Where are the electrons of the thallium atom?

The thallium atom has 81 electrons and a fixed nucleus, with H = Σᵢ(−½∇ᵢ² − 81/rᵢ) + W (continuum, nonrelativistic, atomic units), where W sums 1/rᵢⱼ over 3240 pairs. Let n count the electrons within R of the nucleus. Bound ⟨n⟩ in an exact ground state, of energy E, for R = 0.025, 0.086, 0.24, 0.74 and 3.6 bohr.

Bounds are rounded outwards (lower ones down, upper ones up). The gap and percentages come from the printed numbers.

The Hartree–Fock determinant [Xe] 4f¹⁴ 5d¹⁰ 6s² 6p ²P° gives E ≤ −18961. So for any number t, a lower bound L on H + tn gives, in the ground state, t⟨n⟩ ≥ L − E ≥ L + 18961. Smearing the 81 electrons to Gaussians of width s lowers their repulsion, and their difference from a screening charge (charges q shaped like exp(−r²/a²)) has a positive Coulomb energy. Dropping that square gives Onsager's inequality W ≥ Σᵢu(rᵢ) − D, with u(r) = maxₛ[Σq erf(r/√(a² + s²))/r − 1/(√(2π)s)] and D = ΣΣqq′/√(π(a² + a′²)). That leaves independent electrons, whose lowest levels we add up. At t = 0, (q, a) = (3.9, 0.027), (15.5, 0.1), (35.7, 0.32), (24.6, 0.99) gives D ≤ 7520.26 (the unrounded sum of self-energies near 225, 958, 1589, 244 and cross terms near 659, 489, 109, 1862, 432, 952). At a few radii, with one term for each Gaussian and the smeared electron's self-energy last, adding the terms as rounded:

r | best s | u(r) | screened charge 81 − ru
0.01 | 0.014 | 140 + 173 + 126 + 28 − 28 = 439 | 76.6
0.03 | 0.018 | 105 + 167 + 125 + 28 − 22 = 403 | 68.9
0.1 | 0.038 | 38.9 + 126.1 + 121.1 + 27.9 − 10.5 = 303.5 | 50.7
0.3 | 0.089 | 13.0 + 51.6 + 95.0 + 27.1 − 4.5 = 182.2 | 26.3
1 | 0.31 | 3.90 + 15.50 + 35.65 + 20.35 − 1.29 = 74.11 | 6.9
3 | 1.2 | 1.30 + 5.16 + 11.89 + 8.15 − 0.33 = 26.17 | 2.5
10 | 4.3 | 0.390 + 1.548 + 3.566 + 2.457 − 0.093 = 7.868 | 2.3

Lower bounds on the filled levels of −½∇² − 81/r + u are 1s² −2857.31, 2s² −484.58, 2p⁶ −468.08, 3s² −116.60, 3p⁶ −108.39, 3d¹⁰ −92.67, 4s² −26.33, 4p⁶ −22.67, 4d¹⁰ −15.80, 4f¹⁴ −6.45, 5s² −4.63, 5p⁶ −3.36, 5d¹⁰ −1.29, 6s² −0.75, 6p −0.53, so E ≥ −11783.83 − 7520.26 ≥ −19305. That gap, 344 or 1.8% of the upper bound's size, gets divided by t, so t can't be small, while a large t distorts the atom.

The term tn is a barrier of radius R for t > 0, which bounds the count from below, and a well for t < 0, which bounds it from above. The screening is refitted each time. The table has the best t tried from a round series, and, if that gives information, a smaller and a larger one.

R | t | L | count
0.025 | 700 | −17964 | ≥ 1.4
0.025 | 1500 | −16610 | ≥ 1.5
0.025 | 3000 | −14706 | ≥ 1.4
0.025 | −700 | −20803 | ≤ 2.7
0.025 | −1500 | −22753 | ≤ 2.6
0.025 | −3000 | −27433 | ≤ 2.9
0.086 | 150 | −17877 | ≥ 7.2
0.086 | 300 | −16612 | ≥ 7.8
0.086 | 700 | −14287 | ≥ 6.6
0.086 | −150 | −20907 | ≤ 13.0
0.086 | −300 | −22727 | ≤ 12.6
0.086 | −700 | −28767 | ≤ 14.1
0.24 | 50 | −17933 | ≥ 20.5
0.24 | 100 | −16700 | ≥ 22.6
0.24 | 200 | −14928 | ≥ 20.1
0.24 | −50 | −20834 | ≤ 37.5
0.24 | −100 | −22600 | ≤ 36.4
0.24 | −200 | −26796 | ≤ 39.2
0.74 | 15 | −18433 | ≥ 35.2
0.74 | 30 | −17684 | ≥ 42.5
0.74 | 70 | −16178 | ≥ 39.7
0.74 | −20 | −20593 | ≤ 81.6 (no information)
0.74 | −50 | −22826 | ≤ 77.3
0.74 | −100 | −26778 | ≤ 78.2
3.6 | 15 | −18267 | ≥ 46.2
3.6 | 30 | −17394 | ≥ 52.2
3.6 | 70 | −15553 | ≥ 48.6
3.6 | −700 | −76004 | ≤ 81.5 (no information)

For the barrier of height 100 and radius 0.24, (q, a) = (3.4, 0.025), (11.2, 0.088), (39.2, 0.35), (26.3, 1.1) gives D ≤ 6427.20 and, per electron, the lower bounds 1s² −2800.25, 2s² −421.79, 2p⁶ −406.87, 3s² −75.77, 3p⁶ −65.02, 3d¹⁰ −43.27, 4s² −21.28, 4p⁶ −17.66, 4d¹⁰ −11.09, 4f¹⁴ −8.17, 5s² −4.21, 5p⁶ −3.00, 5d¹⁰ −1.08, 6s² −0.61, 6p −0.41, so H + tn ≥ −10272.31 − 6427.20 ≥ −16700. Hence ⟨n⟩ ≥ (−16700 + 18961)/100 ≥ 22.6. Keeping the screening of t = 0 would give only 20.8.

For the well of depth 100 and radius 0.24, (q, a) = (4.3, 0.028), (17.4, 0.11), (33.9, 0.24), (24.1, 0.94) gives D ≤ 9038.41 and, per electron, the lower bounds 1s² −2909.29, 2s² −541.28, 2p⁶ −523.65, 3s² −168.72, 3p⁶ −162.39, 3d¹⁰ −149.97, 4s² −25.09, 4f¹⁴ −23.32, 4p⁶ −21.43, 4d¹⁰ −15.96, 5s² −4.20, 5p⁶ −3.03, 5d¹⁰ −1.29, 6s² −0.70, 6p −0.51, so H + tn ≥ −13560.75 − 9038.41 ≥ −22600. Hence ⟨n⟩ ≤ (−22600 + 18961)/(−100) ≤ 36.4. Keeping the screening of t = 0 would give only 38.6.

Taking the best rows, and that the count lies between 0 and 81:

R | subshells with ⟨r⟩ < R | determinant's count | certified count | enclosed charge 81 − ⟨n⟩
0.025 | 1s | 2.0 | 1.5 to 2.6 | 78.4 to 79.5
0.086 | 1s 2s 2p | 10.0 | 7.8 to 12.6 | 68.4 to 73.2
0.24 | 1s 2s 2p 3s 3p 3d | 28.3 | 22.6 to 36.4 | 44.6 to 58.4
0.74 | 1s 2s 2p 3s 3p 3d 4s 4p 4d 4f | 60.1 | 42.5 to 77.3 | 3.7 to 38.5
3.6 | 1s 2s 2p 3s 3p 3d 4s 4p 4d 4f 5s 5p 5d 6s | 80.0 | 52.2 to 81.0 | 0.0 to 28.8

The intervals span 55%, 48%, 49%, 58% and 36% of the determinant's counts. On average at most 28.8 electrons lie beyond 3.6 bohr.